Weighted cluster bounds for the extended Hubbard model on the Union Jack lattice at n = 3/2

Spin-½ electrons move on an infinite two-dimensional lattice with sites A and B in each cell. Each cell's bonds, with the far end's cell offset in brackets, are of two types:
  α (half-diagonals): A–B, B–A(1,0), B–A(0,1), B–A(1,1), with t = 1, V = −0.5
  β (sides): A–A(1,0), A–A(0,1), with t = 0.5, V = −0.25
Coordination numbers are 8 for A, and 4 for B.

  H = Σ_bonds [−t T_ij + V n_i n_j] + Σ_sites U d_i,

with T_ij = Σ_σ (c†_iσ c_jσ + h.c.), n_i = n_i↑ + n_i↓ and d_i = n_i↑ n_i↓. Here U = 4. There are n = 3/2 electrons per site, or 3 per cell, and e is the ground-state energy per site. How well do clusters of 2 to 8 sites bound e from below?

Bounds are rounded outwards (lower ones down, upper ones up), and levels are rounded down unless marked “about”. Unless stated otherwise, gaps and percentages come from the printed numbers.

Single bonds. Sharing each site's terms equally among its bonds writes H − μ Σ n_i, with μ = 4, as a sum of two-site operators h.
  α, 4 per cell (1 = A, 2 = B): h = −T_12 − 0.5 n_1 n_2 + 0.5 d_1 + d_2 − 0.5 n_1 − n_2. Its covalent and two ionic singlets form [[−2, −√2, −√2], [−√2, −0.5, 0], [−√2, 0, −1]]. With N = 0 to 4 electrons the lowest levels are 0, −0.75 − 0.25√17 ≥ −1.7808, −3.4785, −3.5 and −3.5.
  β, 2 per cell (1 = A, 2 = A): h = −0.5 T_12 − 0.25 n_1 n_2 + 0.5(d_1 + d_2) − 0.5(n_1 + n_2). Its covalent and even ionic singlets form [[−1.25, −1], [−1, −0.5]]. The levels are 0, −1, −0.875 − 0.125√73 ≥ −1.9431, −2 and −2.
A cell has ⟨Σ n_i⟩ = 3, so e ≥ [4 × (−3.5) + 2 × (−2) + 4 × 3]/2 = −3.0000.

Upper bounds come from trial states. Uncorrelated sites, filled at random so as to minimize just the on-site terms, have energy −0.8125. A Hartree–Fock state (local spins up to 0.26, a net spin of 0.05 per site) gives e ≤ −1.7320. Separate strips holding 7/9 of the bonds, in matrix-product states of bond dimension 120, give e ≤ −1.7319. A gap is the distance from a lower bound to −1.7320, relative to the energy −0.8125 + 1.7320 = 0.9195 gained over the uncorrelated sites.

Anderson's clusters. Averaging a ground state over the lattice's symmetries keeps its energy and gives equivalent terms equal means. So if a cluster operator h has the same total coefficient, for each type of term, as one cell of H − μ Σ n_i, then 2e − 3μ = ⟨h⟩, which is at least the lowest level λ of h over all sectors of particle number and Sᶻ. Each bound has its own best μ, and a cluster's means refer to a mixture of the lowest states of h with the right density. The table gives the lower bound on e when each total is shared equally, and when the shares are optimized. Sites are named by position, so B10 is site B of cell (1,0).
row | sites | shape | bonds | largest sector | equal weights | optimized | gap | seconds
(a) | A00 B00 A01 | triangle | 2α 1β | 9 | −2.1819 | −2.1819 | 49% | <0.1
(b) | B00 A01 B01 A11 | two triangles | 4α 1β | 36 | −2.1715 | −2.1715 | 48% | <0.1
(c) | A00 B00 A01 A10 | two triangles | 3α 2β | 36 | −2.2545 | −2.1586 | 46% | 0.1
(d) | A00 B00 A01 A10 A11 | four triangles | 4α 4β | 100 | −2.1559 | −2.1559 | 46% | <0.1
(e) | B00 A01 B01 A10 B10 A11 | four triangles | 7α 2β | 400 | −2.0841 | −2.0340 | 33% | 0.5
(f) | A00 B00 A01 B01 A10 A11 | five triangles | 6α 4β | 400 | −2.1482 | −2.0557 | 35% | 0.4
(g) | B00 A01 B01 A02 B02 A11 A12 | six triangles | 8α 4β | 1225 | −2.1407 | −2.0013 | 29% | 0.9
(h) | A00 B00 A01 B01 A02 A10 A11 | six triangles | 7α 5β | 1225 | −2.1369 | −2.0360 | 33% | 2
(i) | B00 A01 B01 A02 B02 A11 B11 A12 | seven triangles | 10α 4β | 4900 | −2.0935 | −1.9580 | 25% | 8
(j) | A00 B00 A01 B01 A02 A10 A11 A12 | eight triangles | 8α 7β | 4900 | −2.0666 | −2.0060 | 30% | 4
With equal weights (c), (g), (h) and (i) each lose to some smaller cluster. Optimized, (e) with 6 sites beats every equal-weight row. At equal size, optimized (e) beats (f) and (i) beats (j) despite having fewer bonds.

Number the sites as listed, from 1. Row (c) has bonds α 12 23 24, β 13 14. Its optimized weights, at μ = 2.02, round to
  h = −2.76 T_12 − 1.24(T_23 + T_24)/2 − (T_13 + T_14)/2 + 2.95 d_1 + 1.05(d_3 + d_4)/2 + 4 d_2 − 2.19 n_1 n_2 + 0.19(n_2 n_3 + n_2 n_4)/2 − 0.5(n_1 n_3 + n_1 n_4)/2 − 1.07 n_1 − 0.95(n_3 + n_4)/2 − 2.02 n_2.
With 0, 1, 2, … electrons the lowest levels are about 0.00, −4.65, −9.24, −9.84, −10.29, −10.377, −10.378, −10.376, −10.08. The proved minimum gives e ≥ [−10.3777 + 2.02 × 3]/2 ≥ −2.1589. A separate certificate, not shown, has less rounded coefficients, and its own minimum over all particle numbers gives −2.1586.

Row (e) has bonds α 12 14 16 23 36 45 56, β 26 46. Its optimized weights, at μ = 1.42, round to
  h = −1.29(T_12 + T_14)/2 − 1.13 T_16 − 0.79(T_23 + T_45)/2 − 0.79(T_36 + T_56)/2 − (T_26 + T_46)/2 + 2.07(d_2 + d_4)/2 + 1.93 d_6 + 2.67 d_1 + 1.33(d_3 + d_5)/2 − 0.62(n_1 n_2 + n_1 n_4)/2 − 0.78 n_1 n_6 − 0.35(n_2 n_3 + n_4 n_5)/2 − 0.25(n_3 n_6 + n_5 n_6)/2 − 0.5(n_2 n_6 + n_4 n_6)/2 − 0.8(n_2 + n_4)/2 − 0.62 n_6 − 0.91 n_1 − 0.51(n_3 + n_5)/2.
The levels are about 0.00, −2.64, −5.16, −6.12, −6.96, −7.60, −8.01, −8.26, −8.328, −8.329, −8.328, −8.04, −7.68. The proved minimum gives e ≥ [−8.3288 + 1.42 × 3]/2 = −2.0344. A separate certificate with less rounded coefficients gives −2.0340.

Row (g) has bonds α 12 16 23 34 36 37 45 57, β 24 26 47 67. In its certificate, at μ = 1.35, h is the sum over rows of the coefficient times the average of the operators.
operators | equal share | mean at equal shares (uncertified) | optimized coefficient, rounded
T_ij on α bonds, total −4:
  T_12, T_16, T_45, T_57 | 1/2 | 0.95 | −1.39
  T_23, T_34, T_36, T_37 | 1/2 | 0.57 | −2.61
T_ij on β bonds, total −1:
  T_24, T_67 | 1/2 | −0.11 | −0.04
  T_26, T_47 | 1/2 | −0.64 | −0.96
d_i on B, total 4:
  d_1, d_5 | 2/3 | 0.29 | 0.96
  d_3 | 1/3 | 0.58 | 3.04
n_i n_j on α bonds, total −2:
  n_1 n_2, n_1 n_6, n_4 n_5, n_5 n_7 | 1/2 | 1.93 | −0.58
  n_2 n_3, n_3 n_4, n_3 n_6, n_3 n_7 | 1/2 | 2.55 | −1.42
n_i n_j on β bonds, total −0.5:
  n_2 n_4, n_6 n_7 | 1/2 | 2.77 | −0.14
  n_2 n_6, n_4 n_7 | 1/2 | 2.73 | −0.36
n_i on B, total −1.35:
  n_1, n_5 | 2/3 | 1.22 | −0.21
  n_3 | 1/3 | 1.56 | −1.14
The terms that leave no choice add 4(d_2 + d_4 + d_6 + d_7)/4 − 1.35(n_2 + n_4 + n_6 + n_7)/4.
The levels are about 0.00, −2.35, −4.41, −5.66, −6.86, −7.25, −7.52, −7.76, −8.054, −8.053, −8.053, −8.052, −8.052, −7.77, −7.40. The proved minimum gives e ≥ [−8.0538 + 1.35 × 3]/2 = −2.0019. A separate certificate with less rounded coefficients gives −2.0013. Equal weights let ⟨n_2 n_3⟩ exceed ⟨n_1 n_2⟩ by 0.62, and the optimum brings both to about 2.20.

Reweighting (g) gains 0.1394, or 34% of its gap at equal weights. By the unrounded bounds of separate runs, reweighting only T_ij gives 82% of that gain, only n_i n_j gives 33%, only d_i gives 26% and only n_i gives 24%. Reweighting all but T_ij gives 41%, all but n_i n_j gives 97%, all but d_i gives 90% and all but n_i gives 98%.

The gap 0.2693 of (g) splits among the terms of H by the difference of their uncertified means:
term | coefficient per site | mean in the bound | in the best trial state | part of the gap
T_ij on α bonds | −2 | 0.6509 | 0.5181 | 0.266
T_ij on β bonds | −0.5 | −0.1129 | −0.0867 | −0.013
d_i on A | 2 | 0.6234 | 0.6826 | 0.118
d_i on B | 2 | 0.4245 | 0.3816 | −0.086
n_i n_j on α bonds | −1 | 2.2009 | 2.1819 | 0.019
n_i n_j on β bonds | −0.25 | 2.6033 | 2.7428 | −0.035

Result: −1.9580 ≤ e ≤ −1.7320, a gap of 25%. The lower bound comes from row (i), by a separate certificate that is not shown.